A lower bound worked in full for the vinylidene radical anion (H₂CC⁻) with C1–H1 at 1.9 Å, (3e, 3o)

The model geometry is planar C2v, with these bond lengths in Å: C1–C2 1.34; C1–H1, C1–H2 1.12. Angle: H1–C1–H2 111°. From there C1–H1 is set to 1.9 Å, the pieces moving rigidly. H is the Coulomb Hamiltonian of 3 electrons in the 3 natural orbitals of a ²A′ CASSCF/cc-pVDZ solution, with 6 inner orbitals (5 a′, 1 a″) kept full.

Orbitals (Cs labels; main atomic weights):
1 (a′): σ(C1–H1); C1 2p 44%, H1 1s 32%
2 (a′): mixed; H1 1s 51%, C2 2p 42%
3 (a′): σ*(C1–H1); C2 2p 37%, C1 2p 32%

With E_pq = Σ_σ a†_pσ a_qσ, and leaving out the constant energy of the nuclei and inner orbitals, H = Σ h_pq E_pq + ½ Σ (pq|rs)(E_pq E_rs − δ_qr E_ps). The integrals below, rounded to whole millihartrees (mEh), define this finite model, whose lower bounds say nothing about the continuum. Those not related to them by permutation symmetry are zero.
h₁₁ = −902, h₂₂ = −661, h₃₃ = −527, h₁₂ = −57, h₁₃ = 71, h₂₃ = −89
(11|11) = 416, (22|22) = 372, (33|33) = 420, (11|22) = 350, (11|33) = 401, (22|33) = 351
(12|12) = 109, (13|13) = 97, (23|23) = 107
(11|12) = 11, (11|13) = −57, (11|23) = 43, (12|13) = 25, (12|22) = 26, (12|23) = 94, (12|33) = −23, (13|22) = 32, (13|23) = −13, (13|33) = −53, (22|23) = 25, (23|33) = 9

Enclose its lowest doublet energy E by a trial state and a certificate short enough to check.

Energy bounds are rounded outwards (lower ones down, upper ones up), and floors on eigenvalues and the certificate's constant are rounded down. Gaps come from the printed energies.

The determinant Φ with occupations |210⟩ has E₀ = 2h₁₁ + h₂₂ + (11|11) + 2(11|22) − (12|12) = −1458. These orthogonal functions have its spin:
E₂₁E₃₂Φ, with squared norm 2 and coupling to Φ −h₁₃ − (11|13) + 2(12|23) − (13|22) = 142
E₃₁²Φ/2, with coupling to Φ (13|13) = 97, lies −2h₁₁ + 2h₃₃ − (11|11) + (33|33) − 2(11|22) + 2(22|33) + (12|12) − (23|23) = 758 above it
E₃₁E₃₂Φ, with coupling to Φ (13|23) = −13
On Φ and these, H − E₀ has the lower triangle [0; 142, 954; 97, −144, 758; −13, −12, 90, 627]. The coefficients 1, −0.16, −0.15, 0.04 give E ≤ −1458 − 40.9378/1.0753 ≤ −1496.07. Full CI, which is numerically exact, gives E ≤ −1503.379, so the correlation energy E₀ − E is 45.379 mEh.

On 3 electrons, H is a sum over pairs of K = (h + h′)/2 + v, where h and h′ act on the pair's two electrons and v is their repulsion. A doublet has on average 1.5 singlet and 1.5 triplet pairs. Each costs at least K's lowest eigenvalue for its spin (the D condition). The normalized pair 11 has 2×(−902)/2 + 416 = −486.0, and 12 has (−902 − 661)/2 + 350 ± 109. Here are K's blocks, as rounded lower triangles, each with a floor on its eigenvalues that was proved by exact elimination.
Singlet 11, 12, 13, 22, 23, 33: [−486.0; −24.7, −322.5; −30.4, 23.5, −216.5; 109.0, −3.5, 132.9, −289.0; 35.4, 161.5, −64.5, −27.6, −136.0; 97.0, −18.4, −24.7, 107.0, −50.2, −107.0] ≥ −564.3
Triplet 12, 13, 23: [−540.5; −26.5, −410.5; 26.5, −38.5, −350.0] ≥ −547.6
So E ≥ −1.5×564.3 − 1.5×547.6 ≥ −1667.9, a gap of 363% of the correlation energy.

Holes give the Q condition. The full shell has the Fock elements F₁₁ = −902 + 416 + 2×350 − 109 + 2×401 − 97 = 810, F₂₂ = −661 + 372 + 2×350 − 109 + 2×351 − 107 = 897, F₃₃ = −527 + 420 + 2×401 − 97 + 2×351 − 107 = 1193, F₁₂ = −53, F₁₃ = −69 and F₂₃ = 6, and the energy tr(h + F) = 810. Its 3 holes have −F for h and the same repulsion, and form 1.5 singlet and 1.5 triplet pairs.
Singlet 11, 12, 13, 22, 23, 33: [−394.0; 53.0, −394.5; −31.8, 65.0, −503.5; 109.0, 74.2, 132.9, −525.0; 35.4, 160.5, −9.5, 31.1, −587.0; 97.0, −18.4, −26.2, 107.0, 8.5, −773.0] ≥ −836.3
Triplet 12, 13, 23: [−612.5; 15.0, −697.5; 27.5, 16.5, −801.0] ≥ −806.9
So E ≥ 810 − 1.5×836.3 − 1.5×806.9 = −1654.8, a gap of 334%.

Subtracting squares first does better. Let γ_pq = ⟨E_pq⟩ and Γ_pq,rs = Σ_στ ⟨a†_pσ a†_qτ a_sτ a_rσ⟩ = Γ_qp,sr = Γ_rs,pq in a real state, so that ⟨H⟩ = Σ h_pq γ_pq + ½ Σ (pr|qs) Γ_pq,rs. ‖B‖² is ⟨B†B⟩ summed over any spin components, and P†_pq = a†_p↑a†_q↓ + a†_q↑a†_p↓ (one term if p = q).
s₁ = ‖P†₁₂ + 0.39P†₁₃ + 0.3P†₂₃ + 0.14P†₁₁‖² = 2.5038 − 1.1717γ₁₁ − 1.09γ₂₂ − 0.2421γ₃₃ − 0.514γ₁₂ − 0.7092γ₁₃ − 0.78γ₂₃ + 0.0098Γ₁₁,₁₁ + Γ₁₂,₁₂ + Γ₁₂,₂₁ + 0.1521Γ₁₃,₁₃ + 0.1521Γ₁₃,₃₁ + 0.09Γ₂₃,₂₃ + 0.09Γ₂₃,₃₂ + 0.28Γ₁₁,₁₂ + 0.1092Γ₁₁,₁₃ + 0.084Γ₁₁,₂₃ + 0.78Γ₁₂,₁₃ + 0.6Γ₁₂,₂₃ + 0.78Γ₁₂,₃₁ + 0.6Γ₁₂,₃₂ + 0.234Γ₁₃,₂₃ + 0.234Γ₁₃,₃₂
s₂ = ‖P†₁₁ + 0.39P†₂₂ + 0.2P†₃₃ + 0.05P†₂₃‖² = 1.1971 − γ₁₁ − 0.1546γ₂₂ − 0.0425γ₃₃ − 0.059γ₂₃ + 0.5Γ₁₁,₁₁ + 0.07605Γ₂₂,₂₂ + 0.0025Γ₂₃,₂₃ + 0.0025Γ₂₃,₃₂ + 0.02Γ₃₃,₃₃ + 0.39Γ₁₁,₂₂ + 0.1Γ₁₁,₂₃ + 0.2Γ₁₁,₃₃ + 0.039Γ₂₂,₂₃ + 0.078Γ₂₂,₃₃ + 0.02Γ₂₃,₃₃
s₃ = ‖P†₂₂ + 0.29P†₁₂ + 0.08P†₂₃‖² = 1.181 − 0.0841γ₁₁ − 1.0905γ₂₂ − 0.0064γ₃₃ − 0.58γ₁₂ − 0.0464γ₁₃ − 0.16γ₂₃ + 0.0841Γ₁₂,₁₂ + 0.0841Γ₁₂,₂₁ + 0.5Γ₂₂,₂₂ + 0.0064Γ₂₃,₂₃ + 0.0064Γ₂₃,₃₂ + 0.58Γ₁₂,₂₂ + 0.0464Γ₁₂,₂₃ + 0.0464Γ₁₂,₃₂ + 0.16Γ₂₂,₂₃
s₄ = ‖P†₁₃ − 0.36P†₁₂ − 0.08P†₂₃ − 0.05P†₁₁‖² = 2.2745 − 1.1321γ₁₁ − 0.136γ₂₂ − 1.0064γ₃₃ + 0.124γ₁₂ + 0.0424γ₁₃ + 0.72γ₂₃ + 0.00125Γ₁₁,₁₁ + 0.1296Γ₁₂,₁₂ + 0.1296Γ₁₂,₂₁ + Γ₁₃,₁₃ + Γ₁₃,₃₁ + 0.0064Γ₂₃,₂₃ + 0.0064Γ₂₃,₃₂ + 0.036Γ₁₁,₁₂ − 0.1Γ₁₁,₁₃ + 0.008Γ₁₁,₂₃ − 0.72Γ₁₂,₁₃ + 0.0576Γ₁₂,₂₃ − 0.72Γ₁₂,₃₁ + 0.0576Γ₁₂,₃₂ − 0.16Γ₁₃,₂₃ − 0.16Γ₁₃,₃₂

In ⟨H⟩ − 142.6s₁ − 234.1s₂ − 152s₃ − 60s₄, these coefficients change:
constant: −2.5038×142.6 − 1.1971×234.1 − 1.181×152 − 2.2745×60 ≥ −953.27
γ₁₁: −902 + 1.1717×142.6 + 234.1 + 0.0841×152 + 1.1321×60 ≈ −420.11
γ₂₂: −661 + 1.09×142.6 + 0.1546×234.1 + 1.0905×152 + 0.136×60 ≈ −295.46
γ₃₃: −527 + 0.2421×142.6 + 0.0425×234.1 + 0.0064×152 + 1.0064×60 ≈ −421.17
γ₁₂: −114 + 0.514×142.6 + 0.58×152 − 0.124×60 ≈ 40.02
γ₁₃: 142 + 0.7092×142.6 + 0.0464×152 − 0.0424×60 ≈ 247.64
γ₂₃: −178 + 0.78×142.6 + 0.059×234.1 + 0.16×152 − 0.72×60 ≈ −71.84
Γ₁₁,₁₁: 208 − 0.0098×142.6 − 0.5×234.1 − 0.00125×60 ≈ 89.48
Γ₁₂,₁₂: 350 − 142.6 − 0.0841×152 − 0.1296×60 ≈ 186.84
Γ₁₂,₂₁: 109 − 142.6 − 0.0841×152 − 0.1296×60 ≈ −54.16
Γ₁₃,₁₃: 401 − 0.1521×142.6 − 60 ≈ 319.31
Γ₁₃,₃₁: 97 − 0.1521×142.6 − 60 ≈ 15.31
Γ₂₂,₂₂: 186 − 0.07605×234.1 − 0.5×152 ≈ 92.2
Γ₂₃,₂₃: 351 − 0.09×142.6 − 0.0025×234.1 − 0.0064×152 − 0.0064×60 ≈ 336.22
Γ₂₃,₃₂: 107 − 0.09×142.6 − 0.0025×234.1 − 0.0064×152 − 0.0064×60 ≈ 92.22
Γ₃₃,₃₃: 210 − 0.02×234.1 ≈ 205.32
Γ₁₁,₁₂: 22 − 0.28×142.6 − 0.036×60 ≈ −20.09
Γ₁₁,₁₃: −114 − 0.1092×142.6 + 0.1×60 ≈ −123.57
Γ₁₁,₂₂: 109 − 0.39×234.1 ≈ 17.7
Γ₁₁,₂₃: 50 − 0.084×142.6 − 0.1×234.1 − 0.008×60 ≈ 14.13
Γ₁₁,₃₃: 97 − 0.2×234.1 = 50.18
Γ₁₂,₁₃: 86 − 0.78×142.6 + 0.72×60 ≈ 17.97
Γ₁₂,₂₂: 52 − 0.58×152 = −36.16
Γ₁₂,₂₃: 188 − 0.6×142.6 − 0.0464×152 − 0.0576×60 ≈ 91.93
Γ₁₂,₃₁: 50 − 0.78×142.6 + 0.72×60 ≈ −18.03
Γ₁₂,₃₂: 64 − 0.6×142.6 − 0.0464×152 − 0.0576×60 ≈ −32.07
Γ₁₃,₂₃: −46 − 0.234×142.6 + 0.16×60 ≈ −69.77
Γ₁₃,₃₂: −26 − 0.234×142.6 + 0.16×60 ≈ −49.77
Γ₂₂,₂₃: 50 − 0.039×234.1 − 0.16×152 ≈ 16.55
Γ₂₂,₃₃: 107 − 0.078×234.1 ≈ 88.74
Γ₂₃,₃₃: 18 − 0.02×234.1 ≈ 13.32
Sharing each, unrounded, among its equal moments gives new integrals, and a new K.
Singlet 11, 12, 13, 22, 23, 33: [−241.15; −0.06, −225.10; 0.18, −17.99, −86.02; 17.70, −11.42, 132.94, −111.06; 9.99, 91.84, −49.76, −13.70, 70.13; 50.18, −18.38, 12.60, 88.74, −15.98, −10.53] ≥ −252.14
Triplet 12, 13, 23: [−116.78; 0.04, −116.64; 0.09, 0.00, −114.31] ≥ −116.80
So E ≥ −953.27 − 1.5×252.14 − 1.5×116.80 = −1506.68, a gap of 7.3%, and with the short trial state −1506.68 ≤ E ≤ −1496.07.

What each square buys, with the weights optimized afresh each time:
square | E ≥ with those up to it | E ≥ with all but it
s₁ | −1612.1 | −1636.6
s₂ | −1555.2 | −1566.2
s₃ | −1533.7 | −1555.2
s₄ | −1506.7 | −1533.7

A semidefinite program over all squares of aa, a†a† and a†a (DQG) certifies −1505.78 (a gap of 5.3%, in 0.02 s). Adding T1 and T2′, the sums of two squares of cubic operators whose three-electron terms cancel, gives −1503.380 (exact but for rounding).